A Landau-level droplet of seven spin-polarized fermions at L = 55 with Gaussian repulsion: bounds from smaller clusters

Seven spin-polarized fermions in the plane are restricted to one Landau level, with orbitals of angular momentum 0, 1, 2, … and total angular momentum L = 55, which leaves 3,120 states. A pair of relative angular momentum m (odd) has the energy V_m = (3/4)^m, as for a Gaussian potential in the lowest level. Bound the least interaction energy E.

Bounds are rounded outwards (lower ones down, upper ones up), the certificate's constant down, and the first term of each S(x) up. Gaps come from the printed numbers.

The energy is Σ V_m n_m, where n_m ≥ 0 is the mean number of pairs with that m, so conditions on the n_m bound it from below. The m of the 21 pairs sum to 7/2 times the part of L that isn't in the centre of mass, so Σ m n_m ≤ 7·55/2 = 192.5, a mean m ≤ 55/6. The optimum, on the convex hull of V_m, is n₉ = 19.25 and n₁₁ = 1.75, with V₉ ≈ 0.07508 and V₁₁ ≈ 0.04224, so E ≥ 19.25·0.07508 + 1.75·0.04224 → 1.51.

The guiding-centre structure factor at wave number √x is a mean square. Averaged over directions, that says S(x) = 3.5 exp(x/2) + Σ n_m L_m(x) ≥ 0, with Laguerre's L_m. With the first term rounded up, that optimum has S(0.4) ≈ 4.28 + 19.25·(−0.492) + 1.75·(−0.445) ≈ −6.0. Imposing it at 19 points up to x = 5 gives 3.53, at n₃ ≈ 1.36, n₅ ≈ 12.26, n₁₇ ≈ 6.56 and n₁₉ ≈ 0.818 (rounded afterwards). The rounded certificate is V_m ≥ 0.4902 − 0.0261 m + 0.402 L_m(0.4) + 0.00338 L_m(1) for m = 1, 3, …, 55, so E ≥ 21·0.4902 − 0.0261·192.5 − 0.402·4.28 − 0.00338·5.78 ≥ 3.52. The unrounded certificate, which isn't printed, proves the stronger 3.53.

Clusters give another bound. Let e_k(M) be the least energy of k particles with angular momentum M. Any k of the seven have the same energy per pair as the whole, and a mean internal M ≤ 55(k − 1)/6, so the lower convex hull of e_k over all M ≤ 55 bounds that energy. Only M near the mean are listed, but the hull also takes in the others, bounded by diagonalization or by the hull for k − 1.
k = 3, mean M ≤ 55/3: for M = 14 to 23, e₃ ≥ 0.578, 0.4027, 0.4027, 0.4027, 0.2693, 0.2693, 0.2693, 0.1799, 0.1799, 0.1799. The hull rests on M = 18 and 21, so E ≥ (21/3)·[(8/9)·0.2693 + (1/9)·0.1799] ≥ 1.81.
k = 4, mean M ≤ 55/2: for M = 23 to 32, e₄ ≥ 1.0632, 1.028, 0.9738, 0.7973, 0.7973, 0.7803, 0.7534, 0.6, 0.6, 0.591. The hull rests on M = 26 and 30, so E ≥ (21/6)·[(5/8)·0.7973 + (3/8)·0.6] ≥ 2.53.

From above, the best single configuration, in the orbitals 4, 6, 7, 8, 9, 10, 11, has n₁, n₃, …, n₁₅ ≈ 3.33, 2.32, 2.06, 1.98, 1.88, 2.24, 2.50, 1.94 and, from all its unrounded n_m, E ≤ 4.57. Diagonalization gives 1.38, 3.41, 3.68, 2.59, 1.98, 1.75, 1.57, 1.33 and E ≤ 3.99.
bound | largest matrix | E ≥ | gap/3.99 | time
pairs | 1 | 1.51 | 62% | –
pairs and S(x) | 1 | 3.53 | 12% | 20 ms
k = 3 | 44 | 1.81 | 55% | 20 ms
k = 4 | 378 | 2.53 | 37% | 0.1 s

For L = 52 to 57, the best of these methods, rerun at each L, put E in [3.82, 4.24], [3.72, 4.16], [3.62, 4.08], [3.53, 3.99], [3.44, 3.85], [3.35, 3.71].